Weighted clusters for a Kitaev–Heisenberg-type model on a three-coordinated hexagonal net, K = (1, 1), J = 0.5

Spins 1/2 with Pauli matrices σ = (X, Y, Z) sit on an infinite three-coordinated hexagonal net. Its 3D cell has twelve sites (A1 to A12), and A5(−1,−1,0) is A5 shifted by (−1,−1,0) cells. Each cell's 18 bonds form two symmetry classes:
class 1, K₁ = 1: x-bonds A1–A5(−1,−1,0), A2–A6(0,−1,0), A3–A4, A7–A12, A8–A10, A9–A11 (making dimers)
class 2, K₂ = 1: y-bonds A1–A2, A3–A7, A4–A5, A6–A10, A8–A9, A11–A12(−1,0,1); z-bonds A1–A3, A2–A8, A4–A12(0,1,0), A5–A6, A7–A9(0,0,−1), A10–A11(1,1,0) (making chains)
H = Σ K σᵞᵢσᵞⱼ + J Σ σᵢ·σⱼ counts each bond once, with J = 0.5. Here γ is the bond's own axis. Bound the ground-state energy per site, e.

Bounds are rounded outwards (lower ones down, upper ones up). Unless stated otherwise, gaps and percentages come from the printed numbers.

Let k₁, k₂ be the means of ⟨σᵞσᵞ⟩ over each class and c₁, c₂ those of ⟨σ·σ⟩ over each class. Then e = 0.5 k₁ + k₂ + 0.25 c₁ + 0.5 c₂. A symmetry that permutes the bonds' axes permutes X, Y and Z with them, by a rotation that includes time reversal if the permutation is odd. One bond is diagonal in Bell states, with levels −2.5, −0.5, 1.5, 1.5. Term by term, e ≥ −(3/2) × 2.5 = −3.7500.

Any state bounds e from above. These repeat a unit along the given cell vectors, perhaps with commuting or disjoint gates on top, so that interval arithmetic can evaluate them on the infinite lattice.
optimized unit | repeated by | e ≤
twelve unentangled spins | (1,0,0) (0,1,0) (0,0,1) | −1.25 + 10⁻⁶
twelve spins with 18 commuting gates exp(−iθSᶻSᶻ), one a bond, in local axes | (1,0,0) (0,1,0) (0,0,1) | −1.7382
two 12-site clusters | (1,1,−1) (1,0,0) (0,1,1) | −1.6632
one 12-site cluster joined by three 4-site gates | (1,0,0) (0,1,0) (0,0,1) | −1.7943

For Anderson's cluster bound, spread one cell's total couplings, 6 for k₁, 12 for k₂, 3 for c₁ and 6 for c₂, over the matching terms in a cluster, to make an operator W. Averaged over its symmetry copies, ⟨W⟩ = 12e in the ground state, so e ≥ λ/12 for its lowest eigenvalue λ. The weights can be tuned, and other terms added with weights that cancel over equivalent places, since neither changes that average. These are five of 33 clusters tried with tuned weights, each the best trade-off of bound and simplicity in its size range, except IV, picked as a weaker contrast:
I, a class-1 bond with its four neighbours: A1, A5(−1,−1,0), A2, A3, A4(−1,−1,0), A6(−1,−1,0)
II, A1 with its three neighbours and four further sites: A1, A5(−1,−1,0), A2, A3, A7, A8, A4, A6(0,−1,0)
III, A1 with its three neighbours and six further sites: A1, A5(−1,−1,0), A2, A3, A7, A8, A4, A6(0,−1,0), A4(−1,−1,0), A6(−1,−1,0)
IV, a class-1 bond with its four neighbours and four further sites: A1, A5(−1,−1,0), A2, A3, A4(−1,−1,0), A6(−1,−1,0), A7, A8, A12(−1,0,0), A10(−1,−1,0)
V, an octagon with four of its eight neighbours: A1, A2, A8, A10, A6, A5, A4, A3, A7, A9, A12(0,1,0), A11(1,1,0)

The table has certified lower bounds on e, with the number of free weights in brackets. The gap is from a row's best bound to the best trial state's energy, relative to that energy's magnitude, 1.7943.
cluster | sites | bonds by class | equal weights | tuned weights | added pair terms | added four-site terms | gap | seconds
I | 6 | 1+4 | −2.0976 | none free | none free | none free | 17% | <0.1
II | 8 | 3+4 | −2.1059 | −2.0184 (4) | −1.9957 (21) | not run | 11% | 0.3
III | 10 | 3+6 | −2.0370 | −1.9571 (6) | −1.9146 (32) | not run | 6.7% | 1
IV | 10 | 1+8 | −2.5813 | −2.0435 (2) | −1.9831 (10) | not run | 11% | 0.5
V | 12 | 2+10 | −2.1382 | −2.0462 (4) | −1.9690 (21) | not run | 9.7% | 3
On III, tuned weights close 33% of the gap from −2.0370 and added pair terms 18%. The 10 sites of III beat the 12 of V by 0.0544.

Number the sites of III from 1 to 10. Each row's terms share its weight evenly.
for | terms | equal weight | mean in a ground state of that W | tuned weight
k₁ | 1–2 | 2 | −0.426 | 3.6
k₁ | 3–8, 4–7 | 4 | −0.621 | 2.4
k₂ | 1–3, 1–4 | 4 | −0.426 | 7.2
k₂ | 2–9, 2–10 | 4 | −0.621 | 2.4
k₂ | 3–6, 4–5 | 4 | −0.621 | 2.4
c₁ | 1–2 | 1 | −1.218 | 1.7
c₁ | 3–8, 4–7 | 2 | −1.796 | 1.3
c₂ | 1–3, 1–4 | 2 | −1.218 | 3.4
c₂ | 2–9, 2–10 | 2 | −1.796 | 1.3
c₂ | 3–6, 4–5 | 2 | −1.796 | 1.3
Equal weights let c₂ be −1.796 on 2–9 but −1.218 on the equivalent 1–3. Tuning gives these two terms the weights 0.65 and 1.7, and both means become −1.534 in a mixture of the tuned W's lowest states. With these rounded weights, interval Cholesky factorization proves W ≥ −23.4854, so e ≥ −1.9572. The table's −1.9571 comes from a separate certificate, with the weights tuned to seven decimals.

That optimum still tells apart operators that the lattice makes equivalent. Added terms equalize the sets (a), (b) and (c) in turn, each the best of up to four tried, using six of the 26 further free weights.
set | added terms | mean just before its turn | weight
(a) | Y₁Y₅, Z₁Z₆ | 0.269 | −1.3
(a) | Y₁Y₆, Z₁Z₅ | 0.258 | −1.1
(a) | Y₃Y₄, Z₃Z₄ | 0.275 | 0.8
(a) | Y₉Y₁₀, Z₉Z₁₀ | 0.386 | 1.6
(b) | X₁X₅, X₁X₆ | 0.216 | −1
(b) | X₃X₄ | 0.227 | 0.3
(b) | X₉X₁₀ | 0.382 | 0.7
(c) | Y₅Y₉, Z₆Z₁₀ | 0.471 | 0.3
(c) | Y₆Y₁₀, Z₅Z₉ | 0.118 | −0.3
The ten earlier weights are now 3.9, 2.1, 6.5, 3, 2.5, 2, 1, 3.4, 1.9, 0.7. With this rounding, W ≥ −23.3202, so e ≥ −1.9434, a gain of 0.0138. With unrounded weights, the three steps bring 20%, 47% and 33% of the gain. The table's −1.9146 comes from a separate certificate, with all 32 free weights tuned to seven decimals.

The best lower bound is the table's entry for III with added pair terms, whose certificate isn't printed. So −1.9146 ≤ e ≤ −1.7943, which is 0.5443 to 0.6646 below the unentangled state's −1.25. Diagonalizing 12 sites with periods (1,0,0) (0,1,0) (0,0,1) gives an uncertified −1.9526, which the lower bound rules out for the infinite lattice.
uncertified mean | optimum of cluster III | best trial state | difference × coefficient in e
k₁ | −0.5238 | −0.3913 | 0.0663
k₂ | −0.5232 | −0.5347 | −0.0115
c₁ | −1.5093 | −1.4699 | 0.0099
c₂ | −1.5043 | −1.3930 | 0.0557
The last column adds up to 0.1204, which differs from cluster III's gap of 0.1203 owing to rounding.

Retuning cluster III, without added terms, at other values of J gives these bounds, beside its uncertified means:
J | e ≥ | k₁ | k₂ | c₁ | c₂
−0.1 | −0.8800 | −0.55 | −0.54 | 0.42 | 0.42
0.1 | −1.0436 | −0.55 | −0.55 | −1.51 | −1.50
0.3 | −1.4981 | −0.54 | −0.54 | −1.52 | −1.52
0.7 | −2.4183 | −0.53 | −0.53 | −1.54 | −1.54
0.9 | −2.8805 | −0.53 | −0.53 | −1.54 | −1.54
1.3 | −3.8067 | −0.53 | −0.53 | −1.54 | −1.54
Used as a trial state at another J, the original ground state has energy e + (0.5 c₁ + c₂)(J − 0.5), which can't be below that row's bound. Since e ≤ −1.7943, J = 1.3 gives 0.5 c₁ + c₂ ≥ (−3.8067 + 1.7943)/0.8 ≥ −2.516 and J = 0.1 gives 0.5 c₁ + c₂ ≤ (−1.0436 + 1.7943)/(−0.4) ≤ −1.876.